Three proposed lower bounds for masses 9, 1 and ∞ and charges −1, −2 and 8

In the 3D continuum (ħ = 1), three particles with masses 9, 1 and ∞ and charges −1, −2 and 8 have
H = p₁²/18 + p₂²/2 + 2/r₁₂ − 8/r₁₃ − 16/r₂₃.
E is the bottom of the spectrum, with particle 3 fixed.
Test these claims.
(a) In exp(−72r₁₃ − 16r₂₃), H has a mean of −385.923 and a variance of 765.4. Free particles have energy 0, so by Temple's inequality E ≥ −385.923 − 765.4/385.923.
(b) In exp(−72r₁₃ − 16r₂₃), H has a mean of −385.923 and a variance of 765.4. The continuum starts at −288, so by Temple's inequality E ≥ −385.923 − 765.4/(385.923 − 288).
(c) The state exp(−72r₁₃ − 16r₂₃) minimizes the rest of H, and any change to it costs energy, so adding its repulsion gives E ≥ −416 + 2·15.03.

Final and intermediate bounds are rounded outwards (lower ones down, upper ones up) unless marked otherwise, with their coefficients rounded in the safe direction, a claim's repulsion down and a claim's variance up. The gap comes from the printed bounds.

1. A trial state. Any state's mean energy bounds E from above. Put r₁₂ = x + y, r₁₃ = x + z, r₂₃ = y + z, with volume r₁₂r₁₃r₂₃ dx dy dz. For the weight exp(−αx − βy − γz), let Π = αβγ. In units of 1/Π³, the overlap (the integral of 1) is 2(α + β + γ)(αβ + αγ + βγ) − 4Π, and the integral of 1/r₁₂ is 2α²β² + (α + β + γ)Π. By parts, ψ = e^(−F) has ⟨p²⟩ = ⟨∇²F⟩/2. Take ψ = exp(−5r₁₃/2 − r₂₃/2).
ψ² has (α, β, γ) = (5, 1, 6), Π = 30 and overlap 2·12·41 − 4·30 = 864. 1/r₁₂ gives 2·5² + 360 = 410, 1/r₁₃ gives 2·30² + 360 = 2160 and 1/r₂₃ gives 2·6² + 360 = 432.
Then p₁² gives (5/2)·2160 = 5400 and p₂² gives (1/2)·432 = 216. The kinetic energy is (1/18)·5400 + (1/2)·216 = 408 and the net attraction is −2·410 + 8·2160 + 16·432 = 23372.
Multiplying the exponents by λ gives ⟨H⟩ ≤ 0.472223λ² − 27.0509λ. At λ ≈ 28.64, E ≤ −27.0509²/(4·0.472223) ≤ −387.39.

2. A bound that holds. Without 2/r₁₂ the ground state is exp(−72r₁₃ − 16r₂₃), at −288 − 128 = −416, and the next level is 96 higher. The bare ground state has ⟨r₁₂⟩ = 3/144 + 3/32 − (3·72² + 7·72·16 + 3·16²)/(2·88³) ≤ 0.09670, so by Cauchy–Schwarz 2/r₁₂ is at least 2/0.09670 times its projector. That lifts this one state and leaves the next level where it is.
E ≥ −416 + min(2/0.09670, 96) ≥ −395.32.

3. The claims.
(a) comes to about −387.91, which the bounds here don't decide. The argument fails. Temple needs the rest of the spectrum to lie above 0, but a continuum already starts at −288.
(b) comes to about −393.74, which the bounds here don't decide. The argument fails. Temple needs a lower bound on the second level, and the tail −14/r puts infinitely many levels below −288. Dropping the repulsion proves only that the second level is at least −320.
(c) comes to −385.94, and is false: the trial state lies at least 1.45 below it. A small change costs only at second order, and lowers the repulsion at first order. First-order perturbation theory is an upper bound.

Result: −395.32 ≤ E ≤ −387.39. The gap is 2.0% of the trial state's total binding, 387.39.